The one-dimensional soft-Coulomb model of [Li–H]⁺

Three electrons on a continuous line repel by w(r) = 1/√(r² + 0.25), in atomic units. Fixed nuclei of charges 3 and 1 at x = −1 and 1 attract each with v(x) = −3/√((x + 1)² + 0.25) − 1/√((x − 1)² + 0.25). E is the lowest quartet, and E′ the second quartet. Nuclear repulsion is not included.

Bounds, including those on v, orbital energies and Onsager's cost, are rounded outwards (lower ones down, upper ones up). Gaps and the percentage recovered come from the printed numbers.

Cutting the line at ±15 with Neumann conditions can only lower E, and v ≥ −0.277 outside. With one, two or three electrons out there, their repulsion dropped and the rest bounded as below, the energy is at least −7.019 − 0.277 = −7.296, −4.800 − 2 × 0.277 = −5.354 or −3 × 0.277 = −0.831. So a lower bound for |x| < 15 holds on the whole line, up to −7.296.

At the nuclei, v(−1) = −6 − 1/√4.25 = −6.485 and v(1) = −3/√4.25 − 2 = −3.455. Inside the cuts, orbitals 1 to 7 have energies of at least −4.800, −2.900, −2.086, −1.326, −0.925, −0.678, −0.514. Dropping w gives E ≥ −4.800 − 2.900 − 2.086 = −9.786.

Onsager: w is positive definite, so the three electrons with countercharges 1.2 and 0.8 at −1 and 1 have energy ≥ 0, self-terms included. In place of their repulsion, v becomes −1.8/√((x + 1)² + 0.25) − 0.2/√((x − 1)² + 0.25), at a cost of ½(3 + 1.2² + 0.8²)w(0) + 0.96w(2) ≤ 5.546. The new levels inside the cuts give E ≥ −2.475 − 1.096 − 0.649 − 5.546 = −9.766, recovering 1% of w's effect (about 1.85).

A preliminary trial state gives E ≤ −7.93. Bazley's inequality w ≥ P[P(w + c)⁻¹P]⁻¹P − c holds for any projection P and shift c > 0. If P keeps the orbital products with energy under the cutoff −7.93 + 3c, all others stay at or above −7.93, and a finite matrix gives the bound. Projected singly, the pairs in the orbitals (1,2,3), even or odd under exchange, would trade means for harmonic means:
pair | number | ⟨w⟩ | 1/⟨1/(w + 0.1)⟩ − 0.1
(1,2) odd | 1 | 0.859 − 0.129 ≈ 0.730 | 0.633
(1,3) odd | 1 | 0.795 − 0.098 ≈ 0.697 | 0.582
(2,3) odd | 1 | 0.800 − 0.255 ≈ 0.545 | 0.440
First order is about −9.786 + 0.730 + 0.697 + 0.545 ≈ −7.814. The cutoff −7.63 keeps 14 quartets and gives −8.043. The best trial state's main configurations in the first eight orbitals have these uncertified weights.
orbitals | energy | in that matrix's lowest state | in the best trial state
(1,2,3) | −4.800 − 2.900 − 2.086 = −9.786 | 0.9333 | 0.9006
(1,2,5) | −4.800 − 2.900 − 0.925 = −8.625 | 0.0345 | 0.0506
(1,3,4) | −4.800 − 2.086 − 1.326 = −8.212 | 0.0264 | 0.0375
(1,2,4) | −4.800 − 2.900 − 1.326 = −9.026 | 0.0027 | 0.0040
(1,2,7) | −4.800 − 2.900 − 0.514 = −8.214 | 0.0016 | 0.0021
(1,3,5) | −4.800 − 2.086 − 0.925 = −7.811 | 0.0005 | 0.0009
(1,3,6) | −4.800 − 2.086 − 0.678 = −7.564 | left out | 0.0007
all others | – | 0.0010 | 0.0036

Rayleigh–Ritz with walls at ±15 gives upper bounds, and gaps are relative to w's effect, 1.85.
c | cutoff | Neumann states | lower | upper | gap | time
0.1 | −7.63 | 14 | −8.05 | −7.92 | 7.0% | 40 ms
0.5 | −6.43 | 37 | −7.979 | −7.932 | 2.5% | 50 ms
1 | −4.93 | 128 | −7.956 | −7.935 | 1.1% | 80 ms
2 | −1.93 | 608 | −7.9444 | −7.9386 | 0.31% | 0.25 s
So −7.9444 ≤ E ≤ −7.9386. The trial state has ⟨Σw⟩ ≈ 1.71 and largest natural occupations 1.000, 0.998, 0.998, 0.002, with 1.91 and 1.09 electrons nearest to x = −1 and 1.

The same method encloses the other state.
state | bound without w (inside the cuts) | main orbitals and weight | lower | upper | minus E
second quartet | −9.026 | (1,2,4), 68% | −7.4620 | −7.4586 | [0.4766, 0.4858]

Moving the two nuclei gives:
distance | nuclear repulsion | that plus E | E′ − E
1 | 3w(1) = 2.6833 | [−5.7349, −5.7274] | [0.3283, 0.3418]
1.5 | 3w(1.5) = 1.8974 | [−6.2628, −6.2562] | [0.3996, 0.4106]
2 | 3w(2) = 1.45521 | [−6.4892, −6.4833] | [0.4766, 0.4858]
2.5 | 3w(2.5) = 1.1767 | [−6.5958, −6.5863] | [0.5344, 0.5486]
3.5 | 3w(3.5) = 0.8485 | [−6.6665, −6.6580] | [0.5950, 0.6068]
The total falls at each step outwards.